Lehmann's bounds on four ³A₁ and two ¹A₁ levels of Li₂H₂⁶⁺ (triangle with a long tail, R = 1.25 bohr)

Two electrons move in the continuum around fixed nuclei: H(1), H(2) and Li(1) form an equilateral triangle of side R, and Li(2) is a distance 2R beyond Li(1), on the line from the triangle's centre, where R = 1.25. In atomic units Ĥ = h₁ + h₂ + 1/r₁₂, with h = −∇²/2 − 1/r_H(1) − 1/r_H(2) − 3/r_Li(1) − 3/r_Li(2). Energies omit the nuclear repulsion, 1/1.25 + 2·3/1.25 + 9/2.5 + 2·3/3.637 ≈ 10.850. The point group is C2v, with H(1) at (0, 0.63, −1.75), H(2) at (0, −0.63, −1.75), Li(1) at (0, 0, −0.67) and Li(2) at (0, 0, 1.83). In each of the sectors ³A₁ (totally symmetric) and ¹A₁, the levels are E₀ ≤ E₁ ≤ …, with each multiplet counted once. Enclose the lowest few together.

Energy bounds are rounded outwards (lower ones and ρ down, upper ones up), and certified gaps are rounded up. Heights above E₀ and their percentages come from the printed bounds.

The states of h below −1.9 are counted by the eigenvalues above 1 of its Birman–Schwinger kernel. Expanding that in 1540 Sturmians, with a bound on the rest, shows that eigenvalue number 19 is at most 0.969, so there are only 18: 9×a₁ + 4×b₂ + 4×b₁ + a₂. Gaussian orbitals |i⟩ approximate those, and 4×a₁ + 3×b₂ + 2×b₁ more allow for correlation. Bounds on their residuals prove h ≥ Σ eᵢ|i⟩⟨i| − 1.9(1 − P), where P projects on all 27. These are the main ones used below, with their radius about the centre of charge, their mean inverse distance from each kind of centre (which shows where they sit) and their e:

orbital | √⟨r²⟩ | ⟨1/r_H(1)⟩ | ⟨1/r_Li(1)⟩ | ⟨1/r_Li(2)⟩ | e
1a₁ | 0.912 | 0.82 | 2.99 | 0.40 | −7.316
2a₁ | 1.89 | 0.28 | 0.41 | 2.98 | −6.264
3a₁ | 1.79 | 1.17 | 1.00 | 0.35 | −4.144
4a₁ | 1.5 | 0.51 | 0.93 | 0.68 | −3.512
5a₁ | 2.3 | 0.47 | 0.54 | 0.57 | −2.564

Without repulsion a configuration has its bare energy, the sum of its e. A state with an electron outside P is only known to lie above −7.316 − 1.9 = −9.216, a ceiling on every bound from these orbitals. Bazley's projection restores part of the repulsion: by Cauchy–Schwarz, 1/r₁₂ is at least the operator that is (Q r₁₂ Q)⁻¹ on a set Q of configurations and 0 elsewhere, so that replacement lowers every level.

Alone in Q, a configuration is lifted by 1/⟨r₁₂⟩, which is less than its true ⟨1/r₁₂⟩, while the others stay at their bare energies. The lowest few are:

sector | configuration | bare | ⟨r₁₂⟩ | bare + 1/⟨r₁₂⟩ | ⟨1/r₁₂⟩
³A₁ | 1a₁ 2a₁ | −7.316 − 6.264 = −13.580 | 2.587 | −13.19 | 0.402
³A₁ | 1a₁ 3a₁ | −7.316 − 4.144 = −11.460 | 1.430 | −10.76 | 0.811
³A₁ | 1a₁ 4a₁ | −7.316 − 3.512 = −10.828 | 1.729 | −10.25 | 0.673
³A₁ | 2a₁ 3a₁ | −6.264 − 4.144 = −10.408 | 3.286 | −10.10 | 0.342
³A₁ | 1a₁ 5a₁ | −7.316 − 2.564 = −9.880 | 2.342 | −9.45 | 0.518
¹A₁ | (1a₁)² | −7.316 − 7.316 = −14.632 | 0.7327 | −13.27 | 1.87
¹A₁ | 1a₁ 2a₁ | −7.316 − 6.264 = −13.580 | 2.583 | −13.19 | 0.405
¹A₁ | (2a₁)² | −6.264 − 6.264 = −12.528 | 0.7380 | −11.17 | 1.86
¹A₁ | 1a₁ 3a₁ | −7.316 − 4.144 = −11.460 | 1.283 | −10.68 | 1.03
¹A₁ | 1a₁ 4a₁ | −7.316 − 3.512 = −10.828 | 1.684 | −10.23 | 0.850

That projection supplies a ρ ≤ Eₙ. Take the lowest n Ritz functions ψ of K correlated Gaussians, with upper bounds λ and residuals r = (Ĥ − λ)ψ. If their matrix of (Ĥ − x)(Ĥ − ρ) has k negative eigenvalues, then at least k levels lie between x and ρ, so Eₙ₋ₖ > x. That is Lehmann's bound. Even with half its kinetic energy, h is certified to stay above −14.1. So with T the electrons' kinetic energy and any s > 0, Ĥ + c ≥ (T + s)/2 for c = 28.2 + s/2. Dividing the product by Ĥ + c gives a weighted bound, in which (ρ + c)μ takes the place of ‖r‖² when x is near λ, for a certified μ ≥ 2⟨r|(T + s)⁻¹|r⟩. For comparison, "one by one" estimates the gap from applying that to single functions from the top down, each taking as its ρ the better of the result for the level above and Bazley's bound on it.

³A₁ has 13·12/2 (a₁⊗a₁) + 7·6/2 (b₂⊗b₂) + 6·5/2 (b₁⊗b₁) = 114 configurations. With Q made from the lowest orbitals:

orbitals | size of Q | E₀ ≥ | E₁ ≥ | E₂ ≥ | E₃ ≥ | E₄ ≥
2 | 1 | −13.194 | −11.460 | −10.828 | −10.408 | −9.880
3 | 3 | −13.190 | −10.828 | −10.760 | −10.100 | −9.880
6 | 6 | −13.188 | −10.751 | −10.244 | −10.093 | −9.880
9 | 12 | −13.186 | −10.751 | −10.244 | −10.089 | −9.742
13 | 25 | −13.186 | −10.748 | −10.242 | −10.089 | −9.501
18 | 48 | −13.185 | −10.725 | −10.221 | −10.086 | −9.498
22 | 75 | −13.182 | −10.714 | −10.215 | −10.084 | −9.490
27 | 114 | −13.181 | −10.705 | −10.197 | −10.083 | −9.489

Take n = 4, ρ = −9.489, s = 10 and c = 33.2. In brackets is each Ritz value's gap to its weighted lower bound, with both rounded outwards:

K | λ₀ | λ₁ | λ₂ | λ₃ | seconds
8 | −12.592 (15.538) | −10.429 (10.260) | −9.899 (6.953) | −9.653 (6.119) | 0.6
16 | −13.076 (2.203) | −10.573 (3.808) | −10.049 (3.798) | −9.952 (2.954) | 1.2
32 | −13.157 (0.272) | −10.647 (1.205) | −10.147 (1.628) | −10.048 (1.555) | 2.8
64 | −13.1728 (0.0464) | −10.671 (0.170) | −10.175 (0.371) | −10.0731 (0.3622) | 8.1
128 | −13.1754 (0.0062) | −10.675 (0.026) | −10.181 (0.049) | −10.0772 (0.0549) | 27
256 | −13.17583 (0.00060) | −10.6757 (0.0037) | −10.1819 (0.0059) | −10.0778 (0.0066) | 100

At K = 256, the certified gaps compare with the estimates from the matrix's diagonal alone:

level | ‖r‖²/(ρ − λ) | unweighted gap | μ(ρ + c)/(ρ − λ) | weighted gap | one by one
E₀ | 2.26/3.68683 ≈ 0.61 | 0.67 | 9.30×10⁻⁵·23.711/3.68683 ≈ 0.00060 | 0.00060 | 0.00084
E₁ | 1.20/1.1867 ≈ 1.0 | 1.6 | 0.000180·23.711/1.1867 ≈ 0.0036 | 0.0037 | 0.0086
E₂ | 1.44/0.6929 ≈ 2.1 | 2.0 | 0.000167·23.711/0.6929 ≈ 0.0057 | 0.0059 | 0.039
E₃ | 1.21/0.5888 ≈ 2.1 | 1.7 | 0.000162·23.711/0.5888 ≈ 0.0065 | 0.0066 | 0.0065

level | leading configurations (uncertified) | best enclosure | height above E₀
E₀ | 1a₁ 2a₁ over 99% | [−13.17643, −13.17583] | —
E₁ | 1a₁ 3a₁ 98% | [−10.6794, −10.6757] | [2.49643, 2.50073] (±0.086%)
E₂ | 1a₁ 4a₁ 98% | [−10.1878, −10.1819] | [2.98803, 2.99453] (±0.11%)
E₃ | 2a₁ 3a₁ 98% | [−10.083, −10.0778] (Bazley's) | [3.09283, 3.09863] (±0.094%)

¹A₁ has 13·14/2 (a₁⊗a₁) + 7·8/2 (b₂⊗b₂) + 6·7/2 (b₁⊗b₁) + 1·2/2 (a₂⊗a₂) = 141 configurations. With Q made from the lowest orbitals:

orbitals | size of Q | E₀ ≥ | E₁ ≥ | E₂ ≥
1 | 1 | −13.580 | −13.268 | −12.528
2 | 3 | −13.275 | −13.183 | −11.460
3 | 6 | −13.257 | −13.179 | −11.167
4 | 7 | −13.253 | −13.178 | −11.167
6 | 12 | −13.228 | −13.156 | −11.150
9 | 21 | −13.225 | −13.155 | −11.146
13 | 38 | −13.223 | −13.152 | −11.115
18 | 66 | −13.213 | −13.141 | −11.111
22 | 97 | −13.205 | −13.133 | −11.070
27 | 141 | −13.191 | −13.049 | −10.980

Take n = 2, ρ = −10.98, s = 5 and c = 30.7. In brackets is each Ritz value's gap to its weighted lower bound, with both rounded outwards:

K | λ₀ | λ₁ | seconds
8 | −13.065 (1.767) | −12.809 (1.678) | 0.4
16 | −13.145 (0.588) | −12.890 (0.339) | 0.9
32 | −13.176 (0.102) | −12.904 (0.072) | 2.7
64 | −13.1807 (0.0088) | −12.906 (0.013) | 7.3
128 | −13.18109 (0.00096) | −12.90726 (0.00096) | 23
256 | −13.181132 (0.000095) | −12.90729 (0.00013) | 91

At K = 256, the certified gaps compare with the estimates from the matrix's diagonal alone:

level | ‖r‖²/(ρ − λ) | unweighted gap | μ(ρ + c)/(ρ − λ) | weighted gap | one by one
E₀ | 0.698/2.201132 ≈ 0.32 | 0.32 | 1.05×10⁻⁵·19.72/2.201132 ≈ 9.4×10⁻⁵ | 0.000095 | 0.00068
E₁ | 0.509/1.92729 ≈ 0.26 | 0.27 | 1.09×10⁻⁵·19.72/1.92729 ≈ 0.00011 | 0.00013 | 0.00011

level | leading configurations (uncertified) | best enclosure | height above E₀
E₀ | 1a₁ 2a₁ 97% | [−13.181227, −13.181132] | —
E₁ | (1a₁)² 94% | [−12.90742, −12.90729] | [0.273712, 0.273937] (±0.041%)